From D towards DQG, one inequality at a time: quartet TiCl at 3.2 Å, (5e, 7o)

The bond is stretched from 2.23 to 3.2 Å. H is the Coulomb Hamiltonian of 5 electrons in the 7 natural orbitals of a ⁴B₂ CASSCF/def2-SVP solution, with 17 inner orbitals (9 a₁, 4 b₁, 4 b₂) kept full. This finite model is defined by its integrals in double precision, and its lower bounds say nothing about the continuum.

Orbitals (C2v labels; main atomic weights; outer means beyond the valence shells):
1 (a₁): σ on Cl; Cl 3p 78%, Cl 3s 12%
2 (a₁): Ti 4sσ
3 (a₁): Ti 3dδ
4 (b₂), 5 (b₁): Ti 3dπ
6 (a₂): Ti 3dδ
7 (a₁): outer σ

The determinant Φ with occupations |2111000⟩ and unpaired spins up lies at −1307.6636 hartree. E is H's lowest quartet eigenvalue, in millihartree (mEh) from there, and −E will be called the correlation energy. Starting from the D lower bound, how much does each short violated inequality of type Q or G buy?

Energy bounds are rounded outwards (lower ones down, upper ones up). The gaps and percentages that follow come from the printed numbers.

⟨H⟩ is linear in the one- and two-electron density matrices (the moments), so its minimum under conditions that every state obeys is a lower bound, here certified in interval arithmetic. The minimizing moments are called the optimum. With annihilators a, occupations n = a†a and their total N, ⟨B†B⟩ ≥ 0 for any linear combination B of monomials aa (D), a†a† (Q) or a†a (G). With S_z = S = 3/2, the sum rules are ⟨X(N↑ − 4)⟩ = ⟨X(N↓ − 1)⟩ = ⟨XS₊⟩ = 0 for X = 1 or a†a.

Full CI (60 ⁴B₂ functions) gives a state Ψ with the leading weights |2111000⟩ 0.4955, |2100110⟩ 0.4955, |0111002⟩ 0.0037, |0100112⟩ 0.0037, |0211001⟩ 0.0005, |0200111⟩ 0.0005 and occupations 1.983, 1.001, 0.500, 0.500, 0.500, 0.500, 0.017. With such a weight, Φ may lie well above the Hartree–Fock determinant, which would make relative gaps look smaller. Another quartet has practically the same energy, so an optimum may resemble a mixture of states more than Ψ. Ψ proves E ≤ −21.9086 and is numerically exact, so a lower bound's gap to that is its own slack. D gives E ≥ −1372.4, a gap of 6164% of the correlation energy, and DQG gives E ≥ −21.9454 (0.17%, in 0.3 s). Each step below finds a few monomials that expose a violation in the last optimum, imposes the condition on all their combinations (a small block of its matrix), and minimizes again. Progress is given as a share of the way from D to DQG. Moments are uncertified, and those of the D optimum include the occupations 2.324, 0.047, 2.274, 0.000, 0.000, 0.226, 0.130.

Step 1. The optimum violates G on orbitals 1 [σ on Cl] and 3 [Ti 3dδ]. For B = a†₁↑a₃↑, B†B = (1−n₁↑)n₃↑ = n₃↑ − n₁↑n₃↑ has the mean 0.004 in Ψ, but −3.305 in that optimum. Then E ≥ −1372.4, with no visible gain.

Step 2. The optimum violates G on orbitals 1 [σ on Cl] and 6 [Ti 3dδ]. For B = a†₆↑a₁↑, B†B = n₁↑(1−n₆↑) = n₁↑ − n₁↑n₆↑ has the mean 0.496 in Ψ, but −3.719 in that optimum. Then E ≥ −1350.3, up by 22.1, and 1.6% of the way.

Step 3. The optimum violates G on orbitals 1 [σ on Cl] and 6 [Ti 3dδ]. For B = a†₁↑a₆↓, B†B = (1−n₁↑)n₆↓ = n₆↓ − n₁↑n₆↓ has the rounded mean 0.000 in Ψ, but −1.358 in that optimum. Then E ≥ −1341.6, up by 8.7, and 2.3% of the way.

Step 4. The optimum violates Q on orbital 1 [σ on Cl]. For B = a†₁↑a†₁↓, B†B = (1−n₁↑)(1−n₁↓) = 1 − n₁↑ − n₁↓ + n₁↑n₁↓ has the mean 0.008 in Ψ, but −1.318 in that optimum. Then E ≥ −751.4, up by 590.2, and 46% of the way.

Step 5. The optimum violates G on orbitals 1 [σ on Cl], 3 [Ti 3dδ] and 7 [outer σ]. Take B₁ = a†₁↑a₃↑ and B₂ = a†₇↑a₃↑.
rounded mean of | Ψ | after step 4
B₁†B₁ = (1−n₁↑)n₃↑ = n₃↑ − n₁↑n₃↑ | 0.004 | 0.000
B₂†B₂ = n₃↑(1−n₇↑) = n₃↑ − n₃↑n₇↑ | 0.496 | −0.279
B₁†B₂ = −n₃↑a†₇↑a₁↑ | 0.002 | 1.631
The last column's −0.279 for B₂ is already impossible, and the cross term makes it worse. For B = B₁ − B₂, ⟨B†B⟩ = 0.000 − 0.279 − 2×1.631 = −3.541, against 0.496 in Ψ. Then E ≥ −734.8, up by 16.6, and 47% of the way.

Step 6. The optimum violates G on orbitals 1 [σ on Cl], 6 [Ti 3dδ] and 7 [outer σ]. Take B₁ = a†₁↑a₆↑ and B₂ = a†₇↑a₆↑.
rounded mean of | Ψ | after step 5
B₁†B₁ = (1−n₁↑)n₆↑ = n₆↑ − n₁↑n₆↑ | 0.004 | −0.058
B₂†B₂ = n₆↑(1−n₇↑) = n₆↑ − n₆↑n₇↑ | 0.496 | −0.128
B₁†B₂ = −n₆↑a†₇↑a₁↑ | 0.002 | 0.823
The last column's −0.128 for B₂ is already impossible, and the cross term makes it worse. For B = B₁ − B₂, ⟨B†B⟩ = −0.058 − 0.128 − 2×0.823 = −1.832, against 0.496 in Ψ. Then E ≥ −725.5, up by 9.3, and 48% of the way.

Step 7. The optimum violates G on orbitals 1 [σ on Cl], 4 [Ti 3dπ] and 7 [outer σ]. Take B₁ = a†₇↑a₄↑ and B₂ = a†₁↑a₄↑.
rounded mean of | Ψ | after step 6
B₁†B₁ = n₄↑(1−n₇↑) = n₄↑ − n₄↑n₇↑ | 0.496 | −0.049
B₂†B₂ = (1−n₁↑)n₄↑ = n₄↑ − n₁↑n₄↑ | 0.004 | −0.213
B₁†B₂ = −n₄↑a†₁↑a₇↑ | 0.002 | 1.068
The last column's −0.213 for B₂ is already impossible, and the cross term makes it worse. For B = B₁ − B₂, ⟨B†B⟩ = −0.049 − 0.213 − 2×1.068 = −2.398, against 0.496 in Ψ. Then E ≥ −725.5, with no visible gain.

Step 8. The optimum violates G on orbitals 1 [σ on Cl], 5 [Ti 3dπ] and 7 [outer σ]. Take B₁ = a†₇↑a₅↑ and B₂ = a†₁↑a₅↑.
rounded mean of | Ψ | after step 7
B₁†B₁ = n₅↑(1−n₇↑) = n₅↑ − n₅↑n₇↑ | 0.496 | −0.097
B₂†B₂ = (1−n₁↑)n₅↑ = n₅↑ − n₁↑n₅↑ | 0.004 | −0.425
B₁†B₂ = −n₅↑a†₁↑a₇↑ | 0.002 | 2.133
The last column's −0.425 for B₂ is already impossible, and the cross term makes it worse. For B = B₁ − B₂, ⟨B†B⟩ = −0.097 − 0.425 − 2×2.133 = −4.788, against 0.496 in Ψ. Then E ≥ −541.5, up by 184.0, and 62% of the way.

Step 9. The optimum violates G on orbitals 2 [Ti 4sσ] and 3 [Ti 3dδ]. For B = a†₃↑a₂↑, B†B = n₂↑(1−n₃↑) = n₂↑ − n₂↑n₃↑ has the mean 0.500 in Ψ, but −1.673 in that optimum. Then E ≥ −536.4, up by 5.1, and 62% of the way.

Step 10. The optimum violates Q on orbitals 1 [σ on Cl] and 2 [Ti 4sσ]. For B = a†₁↑a†₂↑, B†B = (1−n₁↑)(1−n₂↑) = 1 − n₁↑ − n₂↑ + n₁↑n₂↑ has the rounded mean 0.000 in Ψ, but −0.886 in that optimum. Then E ≥ −447.2, up by 89.2, and 69% of the way.

Some later steps, taken in the same way:
step | type | the block's lowest eigenvalue | E ≥ | of the way | gap over −E
15 | G | −0.45 | −406.4 | 72% | 1755%
20 | Q | −0.28 | −223.7 | 85% | 921%
30 | G | −0.32 | −94.2 | 95% | 330%
40 | G | −0.096 | −83.6 | 95% | 282%

At step 10, withdrawing the block of step 1, 2, 3, 4, 5, 6, 7, 8, 9 or 10 would cost under 0.1, under 0.1, under 0.1, 120.3, 221.7, 99.7, 250.7, 250.7, under 0.1 or 89.2 mEh. After step 40, the whole matrices still have an eigenvalue of −0.36 in Q and −0.57 in G.